H₅⁴⁺ as an irregular cluster: a two-sided bound from Temple's inequality, with the next level bounded by Sturmians

An electron moves around these fixed nuclei, with positions (x, y, z) in bohr:
  1: charge 1 at (−0.7, 0.4, −0.2)
  2: charge 1 at (−0.7, −0.4, 0.2)
  3: charge 1 at (0.2, 0.6, 0.2)
  4: charge 1 at (0.1, −0.6, −0.1)
  5: charge 1 at (1, 0, 0)
E is the ground-state energy. In atomic units, without the constant repulsion between the nuclei, H = −∇²/2 + V, where V is the sum over the nuclei of −(charge)/(distance from the nucleus). Write Δ for ∇².
A variational calculation with many Gaussians gives E ≈ −4.2817 (computed). It guides the search, but the proof does not rely on it. The task is to bound E from both sides, without a basis set. Proved bounds are rounded outwards at each step, and the window comes from the printed bounds.

Let E₁ be the next level. On these states (H − E)(H − E₁) ≥ 0, as no level lies between. For a trial state with mean ⟨H⟩ < E₁ and variance σ² = ⟨H²⟩ − ⟨H⟩², that gives
  ⟨H⟩ − σ²/(E₁ − ⟨H⟩) ≤ E ≤ ⟨H⟩ (Temple's inequality).
E₁ may be replaced by a proved lower bound that is still above ⟨H⟩, but not by a variational estimate, which is too high. So first bound E₁ from below.

Let T = (k² − ∇²)/2. By the Birman–Schwinger principle, H has as many levels below −k²/2 as −kT⁻¹V has eigenvalues above k. For one nucleus of charge Z, that operator's eigenvalues are Z/n, and its eigenfunctions are the Sturmians of shell n, which are hydrogen-like orbitals that all have the exponent k. Keep the shells n ≤ N on each nucleus, and raise its other eigenvalues to Z/(N + 1). In the inner product ⟨f|T|g⟩, that gives
  −kT⁻¹V ≤ C + F,
where the number C is the sum of Z/(N + 1) over the nuclei, and F is the sum of Z(1/n − 1/(N + 1)) times the projection on each shell that is kept. F has finite rank, so its eigenvalues are those of a small matrix of the Sturmians' overlaps. These are polynomials times exponentials, such as (1 + kR) exp(−kR) for two 1s Sturmians a distance R apart. If C plus F's second largest eigenvalue on these states is at most k, then E₁ ≥ −k²/2. Here are the smallest such k, rounded up, as shells are added:
  N | size of the matrix | C | k | F's two largest eigenvalues | −k²/2, rounded down
  1 | 5 | 2.500 | 3.04 | 0.783, 0.532 | −4.63
  2 | 25 | 1.667 | 2.53 | 1.515, 0.859 | −3.21
  3 | 70 | 1.250 | 2.43 | 1.960, 1.180 | −2.96
At k = 2.43, the condition was verified in interval arithmetic, which proves E₁ ≥ −2.96.

Terms that are alike share a coefficient, and are written as sums:
  Σ is over all the nuclei
  Σ_B is over nucleus 2
  Σ_D is over nucleus 4
  Σ_F is over nucleus 5
  Σ_K is over the pair (1, 2), 0.89 apart
  Σ_L is over the pair (2, 4), 0.88 apart
  Σ_M is over the pair (1, 3), 1.0 apart
  Σ_N is over the pair (3, 5), 1.0 apart
  Σ_O is over the pair (4, 5), 1.1 apart
  Σ_P is over the pair (3, 4), 1.2 apart
  Σ_U is over the triple (1, 2, 3)
Inside a sum, a, b and d are the electron's distances from the first, second and third nucleus. So |∇a| = 1 and Δa = 2/a, and c = ∇a·∇b is the cosine of the angle between the directions to the two nuclei. Also r² = x² + y² + z².

Now take ψ = P, with P a combination of Slater-like functions, so that Hψ = VP − ΔP/2. The variance is the mean square of Hψ/ψ − ⟨H⟩, the deviation of the local energy. The tables of regions show where that is large, but do not steer the search. Each round scans a fixed list of functions, with exponents and constants sized from the variational calculation, skipping any that are nearly combinations of those in use. Of the candidates that do not raise ⟨H⟩ too far, it keeps the one that gives the least σ². The others shown are sampled afterwards, favouring a low σ² or ⟨H⟩ but leaving out near-ties with the one kept. These rounds are only computed, and the last state is then treated rigorously.

Using the computed E, draw an exponent at random near 0.9√(−2E), and round it. Start with equal orbitals on all the nuclei, P = Σ(exp(−2.8a)).
Then ⟨H⟩ ≈ −3.92 and σ² ≈ 9.9. Temple's correction is about 9.9/0.96 ≈ 10.

Round 1. The variance comes from these regions:
  region | probability | share of σ² | mean deviation there
  within 0.3 of nucleus 1 | 4% | 17% | 4
  within 0.3 of nucleus 2 | 4% | 16% | 3
  within 0.3 of nucleus 3 | 4% | 17% | 4
  within 0.3 of nucleus 4 | 4% | 16% | 3
  within 0.3 of nucleus 5 | 3% | 21% | 5
  in between | 76% | 12% | −0.9
  over 1 from every nucleus | 5% | 1% | −0.9
Some of the candidates have these Laplacians:
  f = Σ_P(exp(−1.4a − 1.4b)/(a + b)), Δf = Σ_P((−2.8/(a(a + b)) − 2.8/(b(a + b)) + 3.92(1 + c)/(a + b) − 2/(a(a + b)²) − 2/(b(a + b)²) + 5.6(1 + c)/(a + b)² + 4(1 + c)/(a + b)³) exp(−1.4a − 1.4b)).
  f = Σ_K((a − b) exp(−2.8a)), Δf = Σ_K((2/a − 2/b − 11.2 + 5.6b/a + 7.84a − 7.84b + 5.6c) exp(−2.8a)).
  f = Σ_P((a + b) exp(−1.4a − 1.4b)), Δf = Σ_P((2/a − 2.8(a + b)/a + 2/b − 2.8(a + b)/b − 5.6(1 + c) + 3.92(1 + c)(a + b)) exp(−1.4a − 1.4b)).
  f = Σ_O(b exp(−2.8a)), Δf = Σ_O((2/b − 5.6b/a + 7.84b − 5.6c) exp(−2.8a)).
With the coefficients that minimize σ² for each of the 90 candidates, the results include:
  function | its coefficient | ⟨H⟩ | σ²
  Σ_P(exp(−1.4a − 1.4b)/(a + b)) | 8.1 | −3.964 | 7.20
  Σ_U(exp(−0.94a − 0.94b − 0.94d)) | 40 | −4.004 | 0.940
  Σ_K((a − b) exp(−2.8a)) | 0.56 | −3.941 | 8.61
  Σ_P((a + b) exp(−1.4a − 1.4b)) | 13 | −4.193 | 0.273
  Σ_O(b exp(−2.8a)) | 0.37 | −3.935 | 9.64
Keep Σ_P((a + b) exp(−1.4a − 1.4b)). Rounded, P = Σ(exp(−2.8a)) + 13 Σ_P((a + b) exp(−1.4a − 1.4b)).
Then ⟨H⟩ ≈ −4.19 and σ² ≈ 0.27. Temple's correction is about 0.27/1.2 ≈ 0.23.

Round 2. The variance comes from these regions:
  region | probability | share of σ² | mean deviation there
  within 0.3 of nucleus 1 | 1% | 6% | −1.0
  within 0.3 of nucleus 2 | 1% | 8% | −1.1
  within 0.3 of nucleus 3 | 3% | 6% | 0.4
  within 0.3 of nucleus 4 | 3% | 5% | 0.3
  within 0.3 of nucleus 5 | 2% | 2% | −0.5
  in between | 78% | 65% | −0.04
  over 1 from every nucleus | 12% | 8% | 0.40
Some of the candidates have these Laplacians:
  f = Σ_P(b² exp(−2.8a)), Δf = Σ_P((6 − 5.6b²/a + 7.84b² − 11.2bc) exp(−2.8a)).
  f = Σ_B(a² exp(−4a)), Δf = Σ_B((6 − 24a + 16a²) exp(−4a)).
  f = Σ_F(a³ exp(−2.8a)), Δf = Σ_F((12a − 22.4a² + 7.84a³) exp(−2.8a)).
With the coefficients that minimize σ² for each of the 89 candidates, the results include:
  function | its coefficient | ⟨H⟩ | σ²
  Σ_P(b² exp(−2.8a)) | −0.31 | −4.206 | 0.239
  Σ_B(a² exp(−4a)) | no gain (meaning under about 1%)
  Σ_U(exp(−0.94a − 0.94b − 0.94d)) | 11 | −4.251 | 0.128
  Σ_F(a³ exp(−2.8a)) | −0.94 | −4.200 | 0.263
Keep Σ_U(exp(−0.94a − 0.94b − 0.94d)). Rounded, P = Σ(exp(−2.8a)) + 12 Σ_P((a + b) exp(−1.4a − 1.4b)) + 10 Σ_U(exp(−0.94a − 0.94b − 0.94d)).
Then ⟨H⟩ ≈ −4.251 and σ² ≈ 0.13. Temple's correction is about 0.13/1.3 ≈ 0.10.

Round 3. The variance comes from these regions:
  region | probability | share of σ² | mean deviation there
  within 0.3 of nucleus 1 | 2% | 2% | 0.01
  within 0.3 of nucleus 2 | 2% | 6% | −0.5
  within 0.3 of nucleus 3 | 3% | 10% | 0.4
  within 0.3 of nucleus 4 | 3% | 5% | −0.2
  within 0.3 of nucleus 5 | 1% | 5% | −0.7
  in between | 79% | 64% | −0.03
  over 1 from every nucleus | 10% | 8% | 0.28
Some of the candidates have these Laplacians:
  f = Σ_L(exp(−2a − 2b)), Δf = Σ_L((−4/a − 4/b + 8 + 8c) exp(−2a − 2b)).
  f = Σ_M((a² − b²) exp(−10a)), Δf = Σ_M((−60a + 20b²/a + 100a² − 100b² + 40bc) exp(−10a)).
  f = y exp(−4√(0.5 + r²)), Δf = (16r²y/(0.5 + r²) + 4r²y/((0.5 + r²)√(0.5 + r²)) − 20y/√(0.5 + r²)) exp(−4√(0.5 + r²)).
  f = Σ_M((b² − a²) exp(−4b)), Δf = Σ_M((8a²/b − 24b − 16a² + 16ac + 16b²) exp(−4b)).
  f = Σ_K(ab exp(−5a − 5b)), Δf = Σ_K((2a/b + 2b/a − 10a(2 + c) − 10b(2 + c) + 2c + 50ab(1 + c)) exp(−5a − 5b)).
With the coefficients that minimize σ² for each of the 88 candidates, the results include:
  function | its coefficient | ⟨H⟩ | σ²
  Σ_L(exp(−2a − 2b)) | 3.0 | −4.259 | 0.106
  Σ_M((a² − b²) exp(−10a)) | 0.056 | −4.251 | 0.127
  y exp(−4√(0.5 + r²)) | −16 | −4.259 | 0.114
  Σ_M((b² − a²) exp(−4b)) | 0.19 | −4.253 | 0.123
  Σ_K(ab exp(−5a − 5b)) | 24 | −4.252 | 0.127
Keep Σ_L(exp(−2a − 2b)). Rounded, P = Σ(exp(−2.8a)) + 14 Σ_P((a + b) exp(−1.4a − 1.4b)) + 13 Σ_U(exp(−0.94a − 0.94b − 0.94d)) + 3 Σ_L(exp(−2a − 2b)).
Then ⟨H⟩ ≈ −4.258 and σ² ≈ 0.11. Temple's correction is about 0.11/1.3 ≈ 0.085.

Round 4. The variance comes from these regions:
  region | probability | share of σ² | mean deviation there
  within 0.3 of nucleus 1 | 2% | 1% | −0.13
  within 0.3 of nucleus 2 | 2% | 4% | −0.18
  within 0.3 of nucleus 3 | 3% | 6% | 0.32
  within 0.3 of nucleus 4 | 3% | 5% | −0.01
  within 0.3 of nucleus 5 | 1% | 10% | −1.0
  in between | 79% | 65% | −0.02
  over 1 from every nucleus | 10% | 9% | 0.26
Some of the candidates have these Laplacians:
  f = Σ_P(exp(−2.24a − 0.56b)), Δf = Σ_P((−4.48/a − 1.12/b + 0.3136(17 + 8c)) exp(−2.24a − 0.56b)).
  f = Σ_L(ab exp(−2a − 2b)), Δf = Σ_L((2a/b + 2b/a − 8a − 8b + 2c + 8ab − 4ac − 4bc + 8abc) exp(−2a − 2b)).
  f = Σ_F(exp(−4a)), Δf = Σ_F((16 − 8/a) exp(−4a)).
  f = Σ_K(exp(−2.8a − 1.4b)), Δf = Σ_K((−5.6/a − 2.8/b + 1.96(5 + 4c)) exp(−2.8a − 1.4b)).
With the coefficients that minimize σ² for each of the 87 candidates, the results include:
  function | its coefficient | ⟨H⟩ | σ²
  Σ_P(exp(−2.24a − 0.56b)) | −0.60 | −4.260 | 0.103
  Σ_L(ab exp(−2a − 2b)) | 6.9 | −4.266 | 0.0869
  Σ_F(exp(−4a)) | 0.27 | −4.260 | 0.101
  Σ_K(exp(−2.8a − 1.4b)) | no gain
Keep Σ_L(ab exp(−2a − 2b)). Rounded, P = Σ(exp(−2.8a)) + 10 Σ_P((a + b) exp(−1.4a − 1.4b)) + 10 Σ_U(exp(−0.94a − 0.94b − 0.94d)) + 4 Σ_L(exp(−2a − 2b)) + 7 Σ_L(ab exp(−2a − 2b)).
Then ⟨H⟩ ≈ −4.267 and σ² ≈ 0.089. Temple's correction is about 0.089/1.3 ≈ 0.068.

Round 5. The variance comes from these regions:
  region | probability | share of σ² | mean deviation there
  within 0.3 of nucleus 1 | 2% | 3% | 0.01
  within 0.3 of nucleus 2 | 2% | 2% | −0.11
  within 0.3 of nucleus 3 | 3% | 13% | 0.4
  within 0.3 of nucleus 4 | 3% | 5% | −0.03
  within 0.3 of nucleus 5 | 1% | 7% | −0.6
  in between | 80% | 64% | −0.03
  over 1 from every nucleus | 9% | 6% | 0.20
Some of the candidates have these Laplacians:
  f = Σ_M(exp(−1.4a − 1.4b)/(a + b)), Δf = Σ_M((−2.8/(a(a + b)) − 2.8/(b(a + b)) + 3.92(1 + c)/(a + b) − 2/(a(a + b)²) − 2/(b(a + b)²) + 5.6(1 + c)/(a + b)² + 4(1 + c)/(a + b)³) exp(−1.4a − 1.4b)).
  f = Σ_N(b² exp(−2.8a)), Δf = Σ_N((6 − 5.6b²/a + 7.84b² − 11.2bc) exp(−2.8a)).
  f = Σ_O((a² − b²) exp(−10a)), Δf = Σ_O((−60a + 20b²/a + 100a² − 100b² + 40bc) exp(−10a)).
  f = y exp(−2.8√(2 + r²))/(2 + r²), Δf = (−14y/((2 + r²)√(2 + r²)) − 10y/(2 + r²)² + 7.84r²y/(2 + r²)² + 14r²y/((2 + r²)²√(2 + r²)) + 8r²y/(2 + r²)³) exp(−2.8√(2 + r²)).
With the coefficients that minimize σ² for each of the 86 candidates, the results include:
  function | its coefficient | ⟨H⟩ | σ²
  Σ_M(exp(−1.4a − 1.4b)/(a + b)) | −1.2 | −4.269 | 0.0746
  Σ_N(b² exp(−2.8a)) | −0.42 | −4.272 | 0.0681
  Σ_O((a² − b²) exp(−10a)) | no gain
  y exp(−2.8√(2 + r²))/(2 + r²) | no gain
Keep Σ_N(b² exp(−2.8a)). Rounded, P = Σ(exp(−2.8a)) + 10 Σ_P((a + b) exp(−1.4a − 1.4b)) + 10 Σ_U(exp(−0.94a − 0.94b − 0.94d)) + 3 Σ_L(exp(−2a − 2b)) + 7 Σ_L(ab exp(−2a − 2b)) − 0.4 Σ_N(b² exp(−2.8a)).
Then ⟨H⟩ ≈ −4.271 and σ² ≈ 0.069. Temple's correction is about 0.069/1.3 ≈ 0.053.

Round 6. The variance comes from these regions:
  region | probability | share of σ² | mean deviation there
  within 0.3 of nucleus 1 | 2% | 6% | 0.13
  within 0.3 of nucleus 2 | 2% | 3% | −0.23
  within 0.3 of nucleus 3 | 3% | 2% | 0.10
  within 0.3 of nucleus 4 | 3% | 7% | −0.15
  within 0.3 of nucleus 5 | 1% | 8% | −0.5
  in between | 80% | 66% | −0.01
  over 1 from every nucleus | 9% | 8% | 0.19
Some of the candidates have these Laplacians:
  f = Σ_P(exp(−0.56a − 2.24b)), Δf = Σ_P((−1.12/a − 4.48/b + 0.3136(17 + 8c)) exp(−0.56a − 2.24b)).
  f = Σ_D(a exp(−2.8a)), Δf = Σ_D((2/a − 11.2 + 7.84a) exp(−2.8a)).
With the coefficients that minimize σ² for each of the 85 candidates, the results include:
  function | its coefficient | ⟨H⟩ | σ²
  Σ_P(exp(−1.4a − 1.4b)/(a + b)) | 2.1 | −4.273 | 0.0543
  Σ_P(exp(−0.56a − 2.24b)) | 0.63 | −4.272 | 0.0647
  Σ_D(a exp(−2.8a)) | −0.40 | −4.272 | 0.0669
Keep Σ_P(exp(−1.4a − 1.4b)/(a + b)). Rounded, P = Σ(exp(−2.8a)) + 10 Σ_P((a + b) exp(−1.4a − 1.4b)) + 10 Σ_U(exp(−0.94a − 0.94b − 0.94d)) + 4 Σ_L(exp(−2a − 2b)) + 8 Σ_L(ab exp(−2a − 2b)) − 0.5 Σ_N(b² exp(−2.8a)) + 2 Σ_P(exp(−1.4a − 1.4b)/(a + b)).
Then ⟨H⟩ ≈ −4.273 and σ² ≈ 0.056. Temple's correction is about 0.056/1.3 ≈ 0.043.
One more round still finds a gain, but only six rounds were planned, so stop here.

For the last state kept, integration with interval arithmetic on boxes, with separate bounds at the nuclei and far away, gives −4.2749 ≤ ⟨H⟩ ≤ −4.2708 and σ² ≤ 0.0563. Temple's correction is at most 0.0563/1.31 ≤ 0.0430, which proves −4.3179 ≤ E ≤ −4.2708, a window of 0.047.